A one-dimensional cluster A₂B with contact forces

The real line holds two bosons A of mass 3 and one particle B of mass 4. H = Σpᵢ²/2mᵢ + Σgᵢⱼδ(xᵢ − xⱼ) over three pairs (ħ = 1), where g(AA) = −2 and g(AB) = −1. Is A₂B stable, and where is the bottom E of its spectrum?

Decimal bounds, including those on the margin of stability, are rounded outwards (lower ones down, upper ones up). Percentages come from the printed bounds.

A pair of reduced mass μ has the cusp exp(−κ|x|), with κ = −μg: κ(AA) = 2 × 3/2 = 3 and κ(AB) = 1 × 12/7 = 12/7. So A₂ is bound at −½ × 3 × 2 = −3 and AB is bound at −½ × 12/7 × 1 = −6/7.

Hall–Post: the internal kinetic energy is the sum of the pairs' relative ones with weights (mᵢ + mⱼ)/10, and each weight divides that pair's energy. That gives E ≥ −3/(3/5) − 2 × (6/7)/(7/10) = −365/49 ≥ −7.4490.

Barta: E is at least the least Hψ/ψ of any positive ψ. The product ψ of the three cusps cancels every δ, and decays in each gap at the rate a = Σκ of the pairs spanning it. With vᵢ = −∂ᵢ ln ψ/mᵢ, the two orderings up to reflection have
ordering | a | v | Hψ/ψ = −Σ½mv² | probability
AAB | 33/7, 24/7 | −11/7, 3/7, 6/7 | −363/98 − 27/98 − 72/49 = −267/49 | 11/15
ABA | 33/7, 33/7 | −11/7, 0, 11/7 | −363/98 − 363/98 = −363/49 | 4/15
The least value, in ABA, proves E ≥ −363/49 ≥ −7.4082. The probabilities go as 1/Πa, halved for ABA with no separate mirror image, and averaging gives E ≤ −209/35 ≤ −5.9714.

The v need not be a gradient. Squaring ∂ᵢ + mᵢvᵢ proves E ≥ −max Σ½mv² whenever the separation speeds of two neighbours, before and after their exchange, add up to at least −2g: 4 for AA and 2 for AB. The optimum rounds to this, with v reversed and negated in mirror images.
ordering | v | Σ½mv²
AAB | −1.63, 0.37, 0.95 | 5.9957
ABA | −1.42, 0, 1.42 | 6.0492
In AAB, for instance, AA has 2 × 2 = 4 and AB has 0.58 + 1.42 = 2 with ABA. Hence E ≥ −6.0492.

For an upper bound, let the rate in a gap depend freely on the two groups that it separates: a = 4.7 for A–AB and 3.7 for B–A₂.
ordering | probability | v | Σ½mv² | contacts Σga
AAB | 0.7176 | −47/30, 1/3, 0.925 | 5.560 | −9.4 − 3.7 = −13.1
ABA | 0.2824 | −47/30, 0, 47/30 | 7.363 | −4.7 − 4.7 = −9.4
The unrounded entries give E ≤ −5.9859, and sums of 3, 8 and 24 such functions, with identical particles told apart and then symmetrized, give −5.9896, −5.9962 and −5.9970 (0.64 s).

Against E ≤ −5.9970, relative gaps are 24% for Hall–Post, 24% for Barta and 0.25% for the unrounded v, whose bound is −6.0122 (6 ms). Uncertified, the optimum's multipliers (and the trial state) give probability 0.691 (0.707) to AAB and 0.309 (0.293) to ABA, while ⟨δ⟩ is 3.39 (3.37) for AA and 2.63 (2.63) for AB.

Thresholds are −3 for B + A₂ and −6/7 for A + AB. So A₂B is stable, by at least 2.9970 and at most 3.0122, against B + A₂.